Closed-form bounds for an acyclic C₁₄H₁₆ non-Kekulé diradical in the Hubbard model

The molecule is C₁₄H₁₆, with the SMILES [CH2]C=CC(=CC([CH2])=C)C(=C)C=CC=C. Its 14 carbons, numbered in that order, have one π orbital each, and the 13 bonds are 1–2–…–7, 9–10, 11–12–13–14, 4–9, 6–8 and 9–11. The Hamiltonian is H = −t Σ hᵢⱼ + U Σ nᵢ↑nᵢ↓, where hᵢⱼ = Σσ (c†ᵢσ cⱼσ + h.c.) hops along a bond. Here t = 1 and U = 12, so energies are in units of t.

We bracket E₀, the lowest energy of this finite lattice model with 14 π electrons, from the bond graph and its spectrum. Working figures are rounded, while bounds come from interval arithmetic.

Bounds are rounded outwards (lower ones down, upper ones up), and working figures to the nearest. Gaps and percentages come from the printed bounds, and a percentage after “at least” is rounded down.

The graph is bipartite, with the eight atoms 1, 3, 5, 7, 8, 9, 12 and 14 on one sublattice and six on the other, so by Lieb's theorem the ground state has spin 1. Its adjacency matrix A has two zero eigenvalues, and the others are ±x, where y = x² solves y⁶ − 13y⁵ + 63y⁴ − 142y³ + 149y² − 62y + 7 = 0. So x = 2.20342, 1.76779, 1.57809, 1.32322, 0.77664 and 0.41883. Dropping the repulsion gives E₀ ≥ −2Σx ≥ −16.136.

At half filling the repulsion equals 6Σ(nᵢ − 1)². Give each atom all of its repulsion and half of each hop. Its d neighbours act as one orbital with hopping √d/2, so that star's lowest energy is 3 − √(9 + d). With five of degree 1, six of degree 2 and three of degree 3, E₀ ≥ −5×0.1623 − 6×0.3167 − 3×0.4642 = −4.1043.

Langer and Mattis's bound splits H − 42 by spin, into two copies of Tσ + 3Σsᵢ(nᵢσ − ½), where Tσ is one spin's hopping and sᵢ = 2nᵢ,−σ − 1 = ±1 is conserved. With s the diagonal matrix of those signs, each is at least −½tr√(A² + 9 − 3(As + sA)). Changing sign on one sublattice reverses only the last term, so by concavity it can be dropped:
E₀ ≥ 42 − tr√(A² + 9) ≈ 42 − 2(3.7222 + 3.4821 + 3.3897 + 3.2789 + 3.0989 + 3.0291) − 2×3 = −4.0018, and the certified bound is E₀ ≥ −4.002.

Counting closed walks avoids the eigenvalues. From tr A² = 26, Jensen's inequality gives E₀ ≥ 42 − 14√(13/7 + 9) ≥ −4.131. The graph has 13 bonds, 15 two-bond paths, 15 three-bond paths and three three-armed stars, so tr A⁴ = 2×13 + 4×15 = 86 and tr A⁶ = 2×13 + 12×15 + 6×15 + 12×3 = 332. The Gauss rule with these moments of y = x² has nodes at the roots of 44y² − 201y + 103, 0.588 and 3.980, with weights 8.762 and 5.238. It can only overestimate √(y + 9), whose fourth derivative is negative, so E₀ ≥ −4.003, which recovers 99% of the 0.129 that Jensen lost.

For upper bounds, let the two spins fill the negative levels of −A with opposite staggered potentials ±Δ. At Δ = 5.8, with ω = √(x² + Δ²), each eigenvalue ±x contributes −x²/ω to the hopping energy and Δ/ω to the total staggered moment.

x | eigenvalues | ω | x²/ω | Δ/ω
2.20342 | 2 | 6.20444 | 0.78251 | 0.93481
1.76779 | 2 | 6.06342 | 0.51540 | 0.95656
1.57809 | 2 | 6.01085 | 0.41431 | 0.96492
1.32322 | 2 | 5.94903 | 0.29432 | 0.97495
0.77664 | 2 | 5.85177 | 0.10307 | 0.99115
0.41883 | 2 | 5.81510 | 0.03017 | 0.99740
0.00000 | 2 | 5.80000 | 0.00000 | 1.00000

The hopping energy is −4.27956, and the moment per atom is m = 0.974256. Each atom's double occupancy is (1 − mᵢ²)/4, and uneven moments only lower the total, so this spin-density wave's repulsion is at most 42(1 − m²) ≈ 2.13466, and E₀ ≤ −2.144. A self-consistent unrestricted determinant reaches −2.149, with |n↑ − n↓| = 0.99 (1, 7, 8, 10, 14), 0.97 (2, 3, 5, 11, 12, 13) and 0.96 (4, 6, 9) on the atoms in brackets.

A product of singlets puts the two-electron ground state on 2–3, 4–5, 6–8, 9–10, 11–12 and 13–14 (6 − √40 = −0.3246 each), and leaves one electron on each of atoms 1 and 7. The other seven bonds average to zero, so E₀ ≤ −1.947.

With the unrestricted determinant, −4.002 ≤ E₀ ≤ −2.149, a gap of 86% of that state's binding energy from separate atoms. A matrix-product state of bond dimension 200 reaches −2.904, so at least 40% of that gap is on the upper side. The ground state is also a trial state at any other U′, with energy E₀ + (U′ − 12)D, where D = Σ⟨nᵢ↑nᵢ↓⟩. Langer and Mattis's bound is −6.132 at U′ = 7 and −1.893 at U′ = 27, so (−1.893 + 2.904)/15 ≤ D ≤ (−2.904 + 6.132)/5. The mean double occupancy D/14 therefore lies between 0.004 and 0.047.